Rotational levels of ¹³³Cs¹⁰⁷Ag up to J = 80

For the ¹Σ⁺ state of ¹³³Cs¹⁰⁷Ag, let ρ = r/(3.336 Å) > 0 be the scaled bond length and z = 1 − 1/ρ. At rotational quantum number J, in cm⁻¹,

H_J = 0.02557(−d²/dρ² + J(J + 1)/ρ²) + V, V = 75500z² − 40000z³ − 78000z⁴ + 12000z⁵ + 1900000z⁶.

The constant B = 0.02557 belongs to the reduced mass 59.248 u. V was fitted to CCSD(T)/def2-TZVPP energies from 2.96 to 3.84 Å (rms error 0.3 cm⁻¹ about its unrounded minimum) and made to keep a single well outside that range; the rounded numbers define H_J.

Bound the lowest eigenvalue E(J) for J ≤ 80, and the rotational constant B₀ = 0.02557⟨1/ρ²⟩ of the J = 0 state. All claims are about this model, not about experiment.

Bounds, including the coefficients of linear ones, the range of B₀'s percentage change and any figure marked "at least", are rounded outwards (lower ones down, upper ones up). Gaps and percentages come from the printed numbers.

By Sturm's theorem V ≥ 67460z² for all z < 1. The right side is Kratzer's potential, 67460/ρ² − 134920/ρ + 67460. Its 1/ρ² term joins the centrifugal one, leaving a Coulomb problem at any J. With g = 67460/0.02557 = 2638247.95 and n = ½ + √(g + (J + ½)²),

E(J) ≥ 67460·(1 − g/n²).

At J = 0, n = 1624.768511 and E ≥ 41.51; at J = 80, n = 1626.762032 and E ≥ 206.65. The curve 67000z², also under V and with its own g = 2620258.11, gives a lower bound β on the next level when n is raised by 1.

Trial functions ρ^p exp(−bρ) have rational moments. For J = 0 take p = 1717.4 and b = 1716, so that (3434.8 − k)⟨zᵏ⁺¹⟩ = (2.8 − 2k)⟨zᵏ⟩ + k⟨zᵏ⁻¹⟩ and ⟨z⟩ = 0.000815, ⟨z²⟩ = 0.0002914125, ⟨z³⟩ = 3.731×10⁻⁷, ⟨z⁴⟩ = 2.544×10⁻⁷, ⟨z⁵⟩ = 4.94×10⁻¹¹ and ⟨z⁶⟩ = 3.71×10⁻¹⁰. The kinetic energy is 0.02557·1716²/3433.8 = 21.92756 and ⟨V⟩ = 22.00164 − 0.01492 − 0.01984 + 6×10⁻⁷ + 0.00070. The sum ε, rounded up below, is an upper bound, and with the variance σ² Temple's lower bound is ε − σ²/(β − ε).

J | Kratzer's bound | p | b | ε | σ² | β | Temple's bound
0 | 41.51 | 1717.4 | 1716 | 43.8952 | 0.235 | 124 | 43.8922
20 | 52.24 | 1717.64 | 1716 | 54.6187 | 0.235 | 134.71 | 54.6157
40 | 83.38 | 1717.35 | 1715 | 85.7507 | 0.236 | 165.79 | 85.7477
60 | 134.89 | 1716.5 | 1713 | 137.2405 | 0.240 | 217.2 | 137.2374
80 | 206.65 | 1715.2 | 1710 | 209.0042 | 0.246 | 288.83 | 209.0010

At J = 80 the gap between the bounds, relative to the rotational energy 165.1, is 1.4% with Kratzer's curve (200 ms) and 0.0019% with Temple's (60 ms, given β). Mixing in the powers ρ^(p−2) to ρ^(p+2) gives [209.0031550, 209.0031553], or 1.8×10⁻⁷% (3 ms, given β, p and b), and with ρ^(p−4) to ρ^(p+4) the gap is 6.1×10⁻⁸% (6 ms). Those nine functions give 43.8942437 ≤ E(0) ≤ 43.8942438, 54.6177749 ≤ E(20) ≤ 54.6177750, 85.7497504 ≤ E(40) ≤ 85.7497505, 137.2394829 ≤ E(60) ≤ 137.2394830 and 209.0031551 ≤ E(80) ≤ 209.0031552.

H_J is linear in λ = J(J + 1), so E is a minimum of linear functions and concave in λ. It lies above the chord from λ = 0 to 6480, and below the line given by the J = 0 trial function, whose ⟨1/ρ²⟩ is 3432²/(3434.8·3433.8). For all 81 values of J at once,

43.8942 + 0.0254797λ ≤ E(J) ≤ 43.8952 + 0.0255358λ.

At J = 40 (λ = 1640) this reads 85.680908 ≤ E ≤ 85.773912. The chord loses 0.069 there, against 2.4 for Kratzer's curve.

B₀ is the slope at λ = 0, so it lies between the slopes of the chords on either side. The operator is just as well defined for the unphysical λ = ±¼. Thirteen functions give E ≥ 43.88785983394 at λ = −¼, E ≤ 43.89424379843 at 0 and E ≥ 43.90062776181 at ¼, so 0.0255358535 ≤ B₀ ≤ 0.0255358580. Zero-point motion thus changes the rotational constant of ¹³³Cs¹⁰⁷Ag by −0.1336% to −0.1335%. Dunham's first-order estimate, with ω = 2√(0.02557·75500) and a₁ = −40000/75500 − 2, is B + 3B²(1 + a₁)/ω = 0.02553585329, too low by at least 2.1×10⁻¹⁰.

Concavity also makes the rigid rotor E(0) + B₀λ an upper bound. Its certified excess, beside the usual centrifugal estimate (0.02557²/75500)λ², is:

J | excess | estimate
20 | [0.0015271, 0.0015293] | 0.00152761
40 | [0.0232929, 0.0233006] | 0.02329175
60 | [0.115984, 0.116002] | 0.11600499
80 | [0.363419, 0.363449] | 0.363634

At J = 80 the estimate is too high by at least 0.00018.

Gaps and ratios use the printed bounds unless stated. Intermediate decimals and uncertified values are each rounded from full precision.